Which solvable potential comes closest to a potential that changes its power?

In the continuum in three dimensions, H = −∇² + V(r) (ħ = 1, mass ½), with V(r) = 0.5r⁴/(1 + r²). With n radial nodes, bound the levels (n = 0, ℓ = 0), (n = 1, ℓ = 0), (n = 0, ℓ = 2) and (n = 2, ℓ = 0) by pointwise comparison with solvable potentials. Errors, in brackets, are relative to the kinetic energy.

Bounds are rounded outwards (lower ones down, upper ones up). Errors and the gap come from the printed numbers.

Let U be V plus the centrifugal term. If U − W ≥ c everywhere, min–max puts each level above c plus W's level, and U − W ≤ c puts it below. Each c is proved in interval arithmetic, for rounded parameters. Only some of the forms tried are listed. On each side the last is the best, leaving aside any that barely improves on a simpler one. Errors are measured from the middle of the node count's interval.

For n = 0, ℓ = 0, U = 0.5r⁴/(1 + r²), and a validated node count gives 1.8246 < E < 1.8247, with a kinetic energy near 1.01.
- The oscillator form, W = s(s − 1)/r² + b²r², has the level b(4n + 2s + 1). With s = 1 and b = 0.673: W = 0.452929r² and U − W ≥ −0.2403, tightest at r ≈ 1.5. Adding 0.673·3 ≈ 2.0190 gives E ≥ 1.778 (4.6%).
- From below, the search found no gain from moving s away from 1 in the oscillator form.
- Oscillator, with s = 1 and b = 0.708: W = 0.501264r² and U − W ≤ 0, tightest at r = 0. Adding 0.708·3 ≈ 2.124 gives E ≤ 2.13 (30%).
- Pseudoharmonic, with s = 1.1 and b = 0.708: W = 0.11/r² + 0.501264r² and U − W ≤ −0.3601, tightest at r ≈ 0.94. Adding 0.708·3.2 ≈ 2.2656 gives E ≤ 1.906 (8.1%).
The gap is 13%. This is how far the two best curves lie from U:
r | 0.37 | 0.78 | 1.3 | 2 | 2.7
probability inside r | 2% | 15% | 48% | 86% | 98%
oscillator, below | 0.187 | 0.080 | 0.006 | 0.029 | 0.144
pseudoharmonic, above | 0.504 | 0.011 | 0.021 | 0.072 | 0.104

For n = 1, ℓ = 0, U = 0.5r⁴/(1 + r²), and a validated node count gives 4.5988 < E < 4.5989, with a kinetic energy near 2.44.
- Oscillator, with s = 1 and b = 0.697: W = 0.485809r² and U − W ≥ −0.3458, tightest at r ≈ 2.2. Adding 0.697·7 ≈ 4.8790 gives E ≥ 4.533 (2.7%).
- Oscillator, with s = 1 and b = 0.708: W = 0.501264r² and U − W ≤ 0, tightest at r = 0. Adding 0.708·7 ≈ 4.956 gives E ≤ 4.96 (15%).
- Pseudoharmonic, with s = 1.1 and b = 0.708: W = 0.11/r² + 0.501264r² and U − W ≤ −0.36, tightest at r ≈ 0.94. Adding 0.708·7.2 ≈ 5.098 gives E ≤ 4.74 (5.8%).

For n = 0, ℓ = 2, U = 0.5r⁴/(1 + r²) + 6/r², and a validated node count gives 4.55130 < E < 4.55131, with a kinetic energy near 2.44.
- The Coulomb form, W = s(s − 1)/r² − b/r, has the level −b²/(2n + 2s)². With s = 3 and b = 8.69: W = 6/r² − 8.69/r and U − W ≥ 5.934, tightest at r ≈ 2.1. Adding −(8.69/6)² ≈ −2.098 gives E ≥ 3.83 (30%).
- Oscillator, with s = 3 and b = 0.697: W = 6/r² + 0.485809r² and U − W ≥ −0.3458, tightest at r ≈ 2.2. Adding 0.697·7 ≈ 4.8790 gives E ≥ 4.533 (0.75%).
- Oscillator, with s = 3 and b = 0.708: W = 6/r² + 0.501264r² and U − W ≤ 0, tightest at r = 0. Adding 0.708·7 ≈ 4.956 gives E ≤ 4.96 (17%).
- Pseudoharmonic, with s = 3.06 and b = 0.708: W = 6.3036/r² + 0.501264r² and U − W ≤ −0.47987, tightest at r ≈ 1.8. Adding 0.708·7.12 ≈ 5.04096 gives E ≤ 4.5611 (0.40%).

For n = 2, ℓ = 0, U = 0.5r⁴/(1 + r²), and a validated node count gives 7.4005 < E < 7.4006, with a kinetic energy near 3.86.
- Oscillator, with s = 1 and b = 0.703: W = 0.494209r² and U − W ≥ −0.3982, tightest at r ≈ 2.9. Adding 0.703·11 ≈ 7.7330 gives E ≥ 7.334 (1.7%).
- Oscillator, with s = 1 and b = 0.708: W = 0.501264r² and U − W ≤ 0, tightest at r = 0. Adding 0.708·11 ≈ 7.788 gives E ≤ 7.79 (10%).
- Pseudoharmonic, with s = 1.1 and b = 0.708: W = 0.11/r² + 0.501264r² and U − W ≤ −0.36, tightest at r ≈ 0.94. Adding 0.708·11.2 ≈ 7.930 gives E ≤ 7.57 (4.4%).

By these comparisons, the step from (n = 0, ℓ = 2) up to (n = 1, ℓ = 0) is between −0.03 and 0.21, which leaves their order open.